Relaxation rate of a birth–death process with self-repressed production

A count n = 0, 1, 2, … rises by one at rate b(n) = 40/(n + 5) (self-repressed production) and falls by one at rate d(n) = 0.5n (decay). Bound the generator's gap Δ, with no cut-off on n.

Bounds are rounded outwards (lower ones down, upper ones up), and the constant B in Hardy's inequality is rounded up. Percentages come from the printed bounds.

For any observable f, the differences f(n+1) − f(n) decay under a tridiagonal matrix whose row n is −d(n), a(n) = b(n) + d(n+1), −b(n+1). Constants drop out, so its lowest level is Δ. A positive trial vector with successive ratios v(n) gives Chen's Barta-type bound Δ ≥ inf κ(n), κ = a(n) − d(n)/v(n−1) − b(n+1)v(n).
With v = 1, κ = (n² + 11n + 110)/[2(n + 5)(n + 6)], and runs 11/6, 61/42, 17/14, 19/18, 17/18, 19/22, …. Its infimum is the limit n → ∞, so Δ ≥ 1/2.
With v = 21/20, κ = (n³ + 32n² + 177n + 1890)/[42(n + 5)(n + 6)], and runs 1.5, 25/21, 85/84, 19/21, 529/630, 185/231, 60/77, 10/13, 419/546, 27/35, 131/168, …. Its least value is at n = 8, so Δ ≥ 419/546.

From π(n+1)/π(n) = b(n)/d(n+1), the equilibrium π runs 0.000076, 0.0012, 0.0081, 0.031, 0.077, 0.136, 0.182, 0.189, 0.158, 0.108, 0.062, 0.030, 0.012, 0.0045, …, with median 7. Hardy's inequality gives Δ ≥ 1/(4B), where B is the largest product of a tail's probability and the resistance Σ1/(πb) between it and the median. From the unrounded π, the largest on each side are 0.2533 × 3.343 for n ≤ 5 and 0.2180 × 3.649 for n ≥ 9. So Δ ≥ 1/(4 × 0.847) ≥ 0.295.

To force κ ≥ x, take p(n) = b(n+1)v(n) from the pivots p(n) = a(n) − x − b(n)d(n)/p(n−1):
n | b | d | a | p at x = 0.78, rounded down | at 0.8, up
0 | 8 | 0 | 8.5 | 7.72 | 7.7
1 | 20/3 | 0.5 | 23/3 | 6.45 | 6.44
2 | 40/7 | 1 | 101/14 | 5.54 | 5.53
3 | 5 | 1.5 | 7 | 4.86 | 4.85
4 | 40/9 | 2 | 125/18 | 4.33 | 4.32
5 | 4 | 2.5 | 7 | 3.91 | 3.89
6 | 40/11 | 3 | 157/22 | 3.56 | 3.54
7 | 10/3 | 3.5 | 22/3 | 3.27 | 3.24
8 | 40/13 | 4 | 197/26 | 3.03 | 2.98
9 | 20/7 | 4.5 | 55/7 | 2.83 | 2.75
10 | 8/3 | 5 | 49/6 | 2.67 | 2.52
11 | 2.5 | 5.5 | 8.5 | 2.57 | 2.25
12 | 40/17 | 6 | 301/34 | 2.57 | 1.78
13 | 20/9 | 6.5 | 83/9 | 2.82 | 0.308
14 | 40/19 | 7 | 365/38 | – | −39
As p(13) ≥ (4/3)b(14), continue with v = 4/3. Then κ(14 + j) − 0.78 ≥ (75j³ + 3807j² + 54898j + 207160)/[600(j + 19)(j + 20)] ≥ 0, so Δ ≥ 0.78. The pivot −39 shows that a finite block has a level at or below 0.8, so Δ ≤ 0.8.

The same two tests, with x optimized:
pivots kept | tail v | Δ ≥ | Δ ≤ | width over the best upper bound | seconds
3 | 21/20 | 0.767 | 4.62 | 489% | 0.09
6 | 21/20 | 0.767 | 2.06 | 164% | 0.08
9 | 21/20 | 0.771 | 1.12 | 44% | 0.07
11 | 21/20 | 0.78784 | 0.885 | 12% | 0.08
14 | 21/20 | 0.78840 | 0.7960 | 0.96% | 0.1
17 | 21/20 | 0.788545 | 0.78873 | 0.023% | 0.08
20 | 21/20 | 0.788549 | 0.788552 | <0.001% | 0.09

So 0.788549 ≤ Δ ≤ 0.788552, a width of under 0.001% of the upper bound. Hardy reaches 37% of that bound, and v = 21/20 reaches 97%. The test function n has ⟨b⟩/Var n ≈ 3.46/4.35, about 1.01 times that bound (uncertified).